A sum of squares for free fermions on a cube

The c are fermion operators, and n = c†c. There are N particles. Enclose the lowest eigenvalue E₀ of
  (a) H = −(c†₁c₂ + c†₁c₄ + c†₁c₅ + c†₂c₃ + c†₂c₆ + c†₃c₄ + c†₃c₇ + c†₄c₈ + c†₅c₆ + c†₅c₈ + c†₆c₇ + c†₇c₈ + h.c.); N = 3
  (b) H = −(c†₁c₂ + c†₁c₄ + c†₁c₅ + c†₂c₃ + c†₂c₆ + c†₃c₄ + c†₃c₇ + c†₄c₈ + c†₅c₆ + c†₅c₈ + c†₆c₇ + c†₇c₈ + h.c.); N = 4
  (c) H = −(c†₁c₂ + c†₁c₄ + c†₁c₅ + c†₂c₃ + c†₂c₆ + c†₃c₄ + c†₃c₇ + c†₄c₈ + c†₅c₆ + c†₅c₈ + c†₆c₇ + c†₇c₈ + h.c.); N = 6

(a) The aim is to write the energy as a constant plus squares A†A, whose means cannot be negative. H is unchanged by complex conjugation and the site permutations (1 2 3 7 8 5)(4 6), (1 3)(5 7) and (1 6)(4 7). Average the ground state over the group that these generate, and write ≃ between operators that then have equal means. Then H ≃ −24c†₁c₂. Take
  A₁ = c₁ − 2c₂ + c₄ − 2c₅ + 3c₆ − c₇
    A₁†A₁ = n₁ + 4n₂ + n₄ + 4n₅ + 9n₆ + n₇ − (2c†₁c₂ − c†₁c₄ + 2c†₁c₅ − 3c†₁c₆ + c†₁c₇ + 2c†₂c₄ − 4c†₂c₅ + 6c†₂c₆ − 2c†₂c₇ + 2c†₄c₅ − 3c†₄c₆ + c†₄c₇ + 6c†₅c₆ − 2c†₅c₇ + 3c†₆c₇ + h.c.) ≃ 20n₁ − 36c†₁c₂ + 12c†₁c₃ + 4c†₁c₇
  A₂ = c†₁ + c†₂ + c†₃ + c†₄ + c†₅ + c†₆ + c†₇ + c†₈
    A₂†A₂ = 8 − n₁ − n₂ − n₃ − n₄ − n₅ − n₆ − n₇ − n₈ − (c†₁c₂ + c†₁c₃ + c†₁c₄ + c†₁c₅ + c†₁c₆ + c†₁c₇ + c†₁c₈ + c†₂c₃ + c†₂c₄ + c†₂c₅ + c†₂c₆ + c†₂c₇ + c†₂c₈ + c†₃c₄ + c†₃c₅ + c†₃c₆ + c†₃c₇ + c†₃c₈ + c†₄c₅ + c†₄c₆ + c†₄c₇ + c†₄c₈ + c†₅c₆ + c†₅c₇ + c†₅c₈ + c†₆c₇ + c†₆c₈ + c†₇c₈ + h.c.) ≃ 8 − 8n₁ − 24c†₁c₂ − 24c†₁c₃ − 8c†₁c₇
  (Σn − 3) ≃ −3 + 8n₁, whose mean is 0
Let W = 2A₁†A₁ + A₂†A₂ − 4(Σn − 3), and compare it with the energy term by term:
operator | coefficient in W | in 4H
c†₁c₂ | 2·(−36) − 24 = −96 | −96
n₁ | 2·20 − 8 − 4·8 = 0 | 0
c†₁c₃ | 2·12 − 24 = 0 | 0
c†₁c₇ | 2·4 − 8 = 0 | 0
1 | 8 − 4·(−3) = 20 | 0
So 4H ≃ W − 20. As ⟨W⟩ ≥ 0, E₀ ≥ −5.

For an upper bound, fill the orthogonal orbitals (−1, 0, 2, 1, −2, −1, 1, 0), (−1, 0, 0, −1, 0, 1, 1, 0) and (1, 1, 1, 1, 1, 1, 1, 1). Then γᵢⱼ = ⟨c†ᵢcⱼ⟩ is the sum of vᵢvⱼ/|v|² over the orbitals v, so γ₁₁ = γ₃₃ = γ₄₄ = γ₅₅ = γ₆₆ = γ₇₇ = 11/24, γ₂₂ = γ₈₈ = γ₁₂ = γ₂₃ = γ₂₆ = γ₄₈ = γ₅₈ = γ₇₈ = 1/8, γ₁₄ = γ₁₅ = γ₃₄ = γ₃₇ = γ₅₆ = γ₆₇ = 7/24. This gives −12·(1/8) − 12·(7/24) = −5 from the hopping. So ⟨H⟩ = −5. The bounds meet, so E₀ = −5.

(b) Average as before. Then H ≃ −24c†₁c₂. Take
  A₁ = c₁ − c₂ − c₅ + c₆
    A₁†A₁ = n₁ + n₂ + n₅ + n₆ − (c†₁c₂ + c†₁c₅ − c†₁c₆ − c†₂c₅ + c†₂c₆ + c†₅c₆ + h.c.) ≃ 4n₁ − 8c†₁c₂ + 4c†₁c₃
  A₂ = c†₃ + c†₄ + c†₇ + c†₈
    A₂†A₂ = 4 − n₃ − n₄ − n₇ − n₈ − (c†₃c₄ + c†₃c₇ + c†₃c₈ + c†₄c₇ + c†₄c₈ + c†₇c₈ + h.c.) ≃ 4 − 4n₁ − 8c†₁c₂ − 4c†₁c₃
Let W = 3A₁†A₁ + 3A₂†A₂:
operator | in W | in 2H
c†₁c₂ | 3·(−8) + 3·(−8) = −48 | −48
n₁ | 3·4 + 3·(−4) = 0 | 0
c†₁c₃ | 3·4 + 3·(−4) = 0 | 0
1 | 3·4 = 12 | 0
So 2H ≃ W − 12. Thus E₀ ≥ −6.

For an upper bound, fill the orthogonal orbitals (−1, 0, 0, −1, 0, 1, 1, 0), (0, 0, 1, 1, 0, 0, 1, 1), (0, 1, 1, 0, −1, 0, 0, −1) and (1, 1, 0, 0, 1, 1, 0, 0). Then γ₁₁ = γ₂₂ = γ₃₃ = γ₄₄ = γ₅₅ = γ₆₆ = γ₇₇ = γ₈₈ = 1/2, γ₁₂ = γ₁₄ = γ₁₅ = γ₂₃ = γ₂₆ = γ₃₄ = γ₃₇ = γ₄₈ = γ₅₆ = γ₅₈ = γ₆₇ = γ₇₈ = 1/4. This gives −24·(1/4) = −6 from the hopping. So ⟨H⟩ = −6. The bounds meet, so E₀ = −6.

(c) Average as before. Then H ≃ −24c†₁c₂. Take
  A₁ = c₁ − c₂ + c₃ − c₄ − c₅ + c₆ − c₇ + c₈
    A₁†A₁ = n₁ + n₂ + n₃ + n₄ + n₅ + n₆ + n₇ + n₈ − (c†₁c₂ − c†₁c₃ + c†₁c₄ + c†₁c₅ − c†₁c₆ + c†₁c₇ − c†₁c₈ + c†₂c₃ − c†₂c₄ − c†₂c₅ + c†₂c₆ − c†₂c₇ + c†₂c₈ + c†₃c₄ + c†₃c₅ − c†₃c₆ + c†₃c₇ − c†₃c₈ − c†₄c₅ + c†₄c₆ − c†₄c₇ + c†₄c₈ + c†₅c₆ − c†₅c₇ + c†₅c₈ + c†₆c₇ − c†₆c₈ + c†₇c₈ + h.c.) ≃ 8n₁ − 24c†₁c₂ + 24c†₁c₃ − 8c†₁c₇
  A₂ = c†₂ − 5c†₃ − 4c†₄ + c†₆ − 5c†₇ − 6c†₈
    A₂†A₂ = 104 − n₂ − 25n₃ − 16n₄ − n₆ − 25n₇ − 36n₈ + (5c†₂c₃ + 4c†₂c₄ − c†₂c₆ + 5c†₂c₇ + 6c†₂c₈ − 20c†₃c₄ + 5c†₃c₆ − 25c†₃c₇ − 30c†₃c₈ + 4c†₄c₆ − 20c†₄c₇ − 24c†₄c₈ + 5c†₆c₇ + 6c†₆c₈ − 30c†₇c₈ + h.c.) ≃ 104 − 104n₁ − 180c†₁c₂ − 60c†₁c₃ + 20c†₁c₇
  (Σn − 6) ≃ −6 + 8n₁, whose mean is 0
Let W = 5A₁†A₁ + 2A₂†A₂ + 21(Σn − 6):
operator | in W | in 20H
c†₁c₂ | 5·(−24) + 2·(−180) = −480 | −480
n₁ | 5·8 + 2·(−104) + 21·8 = 0 | 0
c†₁c₃ | 5·24 + 2·(−60) = 0 | 0
c†₁c₇ | 5·(−8) + 2·20 = 0 | 0
1 | 2·104 + 21·(−6) = 82 | 0
So 20H ≃ W − 82. Thus E₀ ≥ −41/10 = −4.1.

For an upper bound, take the product (unnormalized; a ket lists its sites' occupations, and its own creation operators stand in the order of those sites):
  |1110⟩ + |1101⟩ + |1011⟩ + |0111⟩ on sites 1, 2, 3 and 4, with ⟨c†₁c₂⟩ = ⟨c†₁c₄⟩ = ⟨c†₂c₃⟩ = ⟨c†₃c₄⟩ = 1/4
  |1110⟩ + |1101⟩ + |1011⟩ + |0111⟩ on sites 5, 6, 7 and 8, with ⟨c†₅c₆⟩ = ⟨c†₅c₈⟩ = ⟨c†₆c₇⟩ = ⟨c†₇c₈⟩ = 1/4
The blocks are created one after another. Between two of them, hopping has mean 0, and densities are independent. This gives −16·(1/4) = −4 from the hopping. So ⟨H⟩ = −4.

Hence −4.1 ≤ E₀ ≤ −4, a gap of 2.5% of the energy that the trial state gains by hopping (4). Numerically (uncertified) E₀ ≈ −4.0000, so the lower bound has all of the slack. Of the unrounded lower bound's slack in the ground state, in shares rounded to add up, the squares in turn hold 0%, 100%.